Electrons at fillings 2/9, 3/8 and 4/5 of the n = 1 Landau level, above a metal gate

Spin-polarized electrons on the infinite plane are confined to the n = 1 Landau level, with ν particles per flux quantum. Lengths are in magnetic lengths ℓ, and energies in e²/ℓ. A metal plane at distance 0.6 gives each charge an opposite image. The pair potential is v(r) = 1/r − 1/√(r² + 1.44), with transform v̂(k) = 2π(1 − exp(−1.2k))/k. The level's form factor is F = 1 − (1/2)x, with x = k². We bound ε, the least interaction energy per particle less the uniform mean field, in this projected model.

Bounds are rounded outwards: lower ones and their terms down, and upper ones (the trial states' energies) up. Gaps and percentages come from the printed numbers.

The guiding centres Rⱼ have a structure factor s = ⟨|Σⱼ exp(ik·Rⱼ)|²⟩/N ≥ 0, averaged over angles and without the mean density's peak. Write x = k² and [f] = ∫s f exp(−x/2) dx. A particle has on average aₘ = 2ν − 2(−1)ᵐ + [Lₘ] ≥ 0 partners of relative angular momentum m, with Laguerre's Lₘ(x). The statistics make aₘ = 0 for even m. Pairs of holes can't be negative in number either, so aₘ ≥ 8 − 4/ν for odd m. With U = (1 − (1/2)x)² v̂/(4π), ε = ε₀ + [U]/2, where ε₀ = −½∫U exp(−x/2) dx = −0.246856, rounded down. Since s ≥ 0, any W ≤ U has [W] ≤ [U]. A certificate is a W whose moment the constraints bound from below. Interval arithmetic proves each inequality for all x > 0.

Those are the pair constraints. For three-fermion operators O, ⟨O†O + OO†⟩ ≥ 0 gives matrix conditions on the same unknowns. T2 is for a pair with odd m and a hole with angular momentum j about it, up to some m + j. Its diagonal is aₘ/4 + [ψ] ≥ 1, where ψ = 2(i!/(i + l)!) xˡ Lᵢ⁽ˡ⁾(x)² exp(−x/2), i = min(m, j) and l = |m − j|. T1 is for three particles, up to some total angular momentum, and starts with 3a₁ + a₃ ≥ 16 − 16/(3ν).

ν = 2/9.
W = 0.127L₀ + 0.02L₁ + 0.102L₂ + 0.016L₃ = 0.265 − 0.272x + 0.15x²/2 − 0.016x³/6 ≤ U

x | 0.5 | 1 | 1.9 | 4 | 7.7 | 10 | 15
U | 0.2275 | 0.0874 | 0.0007 | 0.2273 | 1.411 | 2.473 | 5.402
W | 0.1474 | 0.0653 | 0.0007 | 0.2063 | 1.400 | 2.378 | 4.060

So [W] = 0.386 − 0.53ν + 0.02a₁ + 0.016a₃, and ε ≥ −0.24686 + 0.13411 = −0.11275.

ν = 3/8. Use T2 for m = 1 and j = 2, with ψ = x(2 − x)² exp(−x/2). The optimum with pair constraints alone violates it, with a₁/4 + [ψ] = 0.726.
W = 0.0938L₀ + 0.0066L₁ + 0.0852L₂ + 0.0067L₃ + 0.0228ψ = 0.1923 − 0.1971x + 0.1053x²/2 − 0.0067x³/6 + 0.0228ψ ≤ U

x | 0.5 | 1 | 2 | 4 | 5.8 | 11.7 | 15
U | 0.2275 | 0.0874 | 0 | 0.2273 | 0.7078 | 3.382 | 5.402
W | 0.1267 | 0.0606 | −0.0002 | 0.2242 | 0.7075 | 3.377 | 5.345

So [W] ≥ 0.21050 + 0.0064a₃ + 0.0228(a₁/4 + [ψ] − 1) + 0.0003(3a₁ + a₃ − 16/9), and ε ≥ −0.24686 + 0.10525 = −0.14161.

ν = 4/5.
W = 0.1325L₀ + 0.0236L₁ + 0.1043L₂ + 0.0166L₃ = 0.277 − 0.282x + 0.1541x²/2 − 0.0166x³/6 ≤ U

x | 0.5 | 1 | 1.8 | 4 | 7.6 | 10 | 15
U | 0.2275 | 0.0874 | 0.0030 | 0.2273 | 1.370 | 2.473 | 5.402
W | 0.1549 | 0.0693 | 0.0029 | 0.2047 | 1.370 | 2.395 | 4.046

So [W] = 0.0706 + 0.0236(a₁ − 3) + 0.0166(a₃ − 3), and ε ≥ −0.246856 + 0.035300 = −0.211556.

Upper bounds come from Hartree–Fock states. Uniform occupation gives νε₀, and each density wave adds its direct energy less its exchange. One crystal that converged poorly is left out.

State | ν = 2/9 | ν = 3/8 | ν = 4/5
uniform occupation | −0.0548 | −0.0925 | −0.19748
stripes | −0.0862 (period 5) | −0.1222 (period 4.9) | −0.20516 (period 5)
triangular Wigner crystal | −0.0958 | −0.1212 | −0.20767 (of holes)
triangular crystal of 2-particle bubbles | −0.0762 | −0.1241 | –
triangular crystal of 3-particle bubbles | – | −0.1127 | –

Optimized lower bounds follow, first from the pair constraints up to a given m, and last with one group of them left out.

Constraints | ν = 2/9 | ν = 3/8 | ν = 4/5 | Time
s ≥ 0 alone | −0.2469 | −0.2469 | −0.24686 | –
m ≤ 1 | −0.2469 | −0.2469 | −0.24686 | 0.04 s
m ≤ 3 | −0.1117 | −0.1450 | −0.21155 | 0.04 s
m ≤ 5 | −0.1053 | −0.1449 | −0.20950 | 0.07 s
m ≤ 7 | −0.1049 | −0.1448 | −0.20929 | 0.06 s
m ≤ 11 | −0.1048 | −0.1443 | −0.20928 | 0.08 s
m ≤ 15 | −0.1047 | −0.1442 | −0.20926 | 0.1 s
m ≤ 19 | −0.1046 | −0.1442 | −0.20924 | 0.2 s
pairs and T1 to 15 | −0.1046 | −0.1429 | −0.20924 | 0.3 s
pairs and T2 to 4 | −0.1046 | −0.1412 | −0.20924 | 0.2 s
pairs and T2 to 10 | −0.1042 | −0.1378 | −0.20919 | 0.5 s
pairs and T1 to 15 and T2 to 16 | −0.1029 | −0.1360 | −0.20904 | 1.4 s
m ≤ 19 without the statistics' zeros | −0.1048 | −0.1446 | −0.20926 | –
m ≤ 19 without aₘ ≥ 0 | −0.1261 | −0.1498 | −0.20924 | –
m ≤ 19 without hole pairs | – | – | −0.21579 | –

With gaps relative to the best trial state's gain over uniform occupation:
At ν = 2/9, −0.1029 ≤ ε ≤ −0.0958 (17%); T1 and T2 close 19% of the gap that pairs leave.
At ν = 3/8, −0.1360 ≤ ε ≤ −0.1241 (38%); T1 and T2 close 41% of the gap that pairs leave.
At ν = 4/5, −0.20904 ≤ ε ≤ −0.20767 (13%); T1 and T2 close 13% of the gap that pairs leave.

The first amplitudes at the relaxations' optima are uncertified, and 0 means under 0.0005.

m | 1 | 3 | 5 | 7
pseudopotential Vₘ | 0.0737 | 0.0459 | 0.0143 | 0.00721
ν = 2/9: aₘ with pair constraints | 0 | 0 | 0 | 3.39
with T1 and T2 | 0 | 0 | 1.04 | 1.30
in the best trial state | 0.03 | 0.31 | 1.03 | 1.64
ν = 3/8: aₘ with pair constraints | 0.45 | 0 | 5.13 | 1.54
with T1 and T2 | 0.90 | 0.07 | 3.00 | 1.59
in the best trial state | 1.09 | 0.66 | 1.48 | 1.92
ν = 4/5: aₘ with pair constraints | 3.00 | 3.00 | 3.00 | 3.21
with T1 and T2 | 3.00 | 3.00 | 3.04 | 3.41
in the best trial state | 3.00 | 3.04 | 3.18 | 3.35